Replacing the long-range repulsion in a C₁₂H₁₂ hydrocarbon with one square by a short-range lower bound

The molecule is C₁₂H₁₂, with the SMILES C=CC1=CC(=C(C=C)C=C)C1=C. Its 12 carbons, numbered in that order, have one π orbital each, and the 12 bonds are 1–2–…–8, 9–10, 11–12, 3–11, 5–11 and 6–9. The Hamiltonian is H = −Σ tᵢⱼhᵢⱼ + U Σ nᵢ↑nᵢ↓ + Σ Vᵢⱼ(nᵢ − 1)(nⱼ − 1), where hᵢⱼ = Σσ (c†ᵢσ cⱼσ + h.c.) hops along a bond. The hopping tᵢⱼ is 2.2 eV on 2–3, 3–11, 4–5, 5–11, 6–7 and 6–9, and 2.6 eV on the other bonds, with U = 11.13 eV. The geometry is idealized as flat, with bonds of 1.4 Å, regular rings, radial bonds from the rings and 120° angles in the chains; 1–2–3–11, 4–5–6–9, 9–6–7–8 and 5–6–9–10 are trans. The last sum has each pair of atoms once. At r Å apart, Vᵢⱼ is the Mataga–Nishimoto form U/(1 + Ur/14.4) rounded to 0.01 eV, which at the shortest distances gives 5.35 eV at 1.40 Å, 4.40 eV at 1.98 Å and 3.87 eV at 2.425 Å.

E₀ is the lowest energy of this finite Pariser–Parr–Pople model with 12 π electrons. How much of the repulsion can a short-range model keep, while staying below it as an operator?

Bounds are rounded outwards (lower ones down, upper ones up), and the uniform repulsion W is rounded down. Errors come from the printed numbers.

Up to one-body terms the repulsion is ½Σᵢⱼ Vᵢⱼnᵢnⱼ, with Vᵢᵢ = U. Some of its rows are:
atom 1: 11.13, 5.35, 3.87, 3.28, 2.59, 2.09, 1.93, 2.09, 1.82, 1.56, 2.83, 2.38
atom 2: 5.35, 11.13, 5.35, 3.71, 3.08, 2.37, 2.09, 2.16, 2.09, 1.74, 3.71, 3.08
atom 3: 3.87, 5.35, 11.13, 5.35, 4.40, 3.08, 2.59, 2.64, 2.59, 2.09, 5.35, 3.71
atom 4: 3.28, 3.71, 5.35, 11.13, 5.35, 3.71, 3.28, 3.53, 2.83, 2.29, 4.40, 3.08
atom 5: 2.59, 3.08, 4.40, 5.35, 11.13, 5.35, 3.87, 3.52, 3.87, 2.88, 5.35, 3.71
atom 6: 2.09, 2.37, 3.08, 3.71, 5.35, 11.13, 5.35, 3.87, 5.35, 3.87, 3.71, 3.08

Put xᵢ = nᵢ − 1, so that Σxᵢ = 0; all eigenvalues below are on such neutral vectors. If V − W is positive semidefinite on them, dropping ½x·(V − W)x can only lower the energy. This is Onsager's argument, and it leaves the repulsion W and a one-body potential. The simpler model's ground state, tried in the full H, also gives an upper bound. A uniform on-site W can be as large as V's least eigenvalue, 4.466 eV, whose charge pattern is (0.08, −0.19, 0.40, −0.31, 0.49, −0.39, 0.18, −0.05, 0.17, −0.07, −0.46, 0.15). With W = 4.46 eV, the dropped term's mean in H's numerical ground state is spread over V's eigenvectors as follows.

eigenvalue v | ⟨x²⟩ along it | ½(v − 4.46)⟨x²⟩
4.466 | 0.5467 | 0.002
4.748 | 0.4959 | 0.071
5.244 | 0.4635 | 0.182
5.554 | 0.4798 | 0.262
5.635 | 0.4461 | 0.262
6.295 | 0.4418 | 0.405
7.167 | 0.2445 | 0.331
8.314 | 0.1405 | 0.271
10.533 | 0.0902 | 0.274
11.021 | 0.0676 | 0.222
16.203 | 0.0495 | 0.291

A small semidefinite program then chooses, for each of three ranges, a W that is positive semidefinite on neutral vectors and makes that mean nearly least, and V − W ⪰ 0 is checked exactly after rounding. The longest-ranged W is not shown. The table has each entry where some W isn't 0.

atom or pair | V | W on-site | W up to one bond
1 | 11.13 | 6.66 | 8.01
2 | 11.13 | 3.75 | 7.06
3 | 11.13 | 4.64 | 5.38
4 | 11.13 | 5.01 | 5.97
5 | 11.13 | 4.42 | 5.59
6 | 11.13 | 4.02 | 6.21
7 | 11.13 | 4.03 | 6.76
8 | 11.13 | 6.63 | 6.79
9 | 11.13 | 4.90 | 5.94
10 | 11.13 | 5.90 | 6.61
11 | 11.13 | 3.20 | 5.69
12 | 11.13 | 7.25 | 7.14
1–2 | 5.35 | 0 | 1.91
2–3 | 5.35 | 0 | 0.82
3–4 | 5.35 | 0 | 0.36
3–11 | 5.35 | 0 | 0.45
4–5 | 5.35 | 0 | 0.72
5–6 | 5.35 | 0 | 0.70
5–11 | 5.35 | 0 | 0.53
6–7 | 5.35 | 0 | 0.94
6–9 | 5.35 | 0 | 0.85
7–8 | 5.35 | 0 | 1.36
9–10 | 5.35 | 0 | 0.70
11–12 | 5.35 | 0 | 1.03

Each interacting model's energy is certified by Barta's inequality in Lieb's cone of spin-reflection-positive states, in about 4.9 s. The best determinant found, which breaks spin symmetry with |n↑ − n↓| up to 0.62, gives −19.140 eV, which is 3.037 eV above the last row's upper bound. Errors are measured from that bound, as shares of this correlation energy.

W | largest eigenvalue of V − W | dropped term's mean in H's state | Σ⟨nᵢ↑nᵢ↓⟩ in the simpler model | E₀ ≥ | E₀ ≤ | lower bound's error
none (Hartree) | 16.20 | 10.302 | 3.00 | −36.325 | −18.044 | 466%
uniform on-site | 11.74 | 2.573 | 2.05 | −25.091 | −21.769 | 96%
on-site | 11.41 | 1.738 | 1.93 | −24.143 | −21.901 | 65%
up to one bond | 8.10 | 0.815 | 1.83 | −23.052 | −22.110 | 29%
up to two bonds | 7.17 | 0.446 | 1.79 | −22.652 | −22.145 | 16%
all of V | 0.00 | 0.000 | 1.73 | −22.178 | −22.177 | –

Cutting V off in the fluctuations x, while keeping the one-body potential, isn't safe. Taking U alone or U and the bonds' Vᵢⱼ as W leaves least eigenvalues of −6.66 and −8.22 eV in V − W, and gives energies of about −15.288 and −22.716 eV, the first of which is above E₀.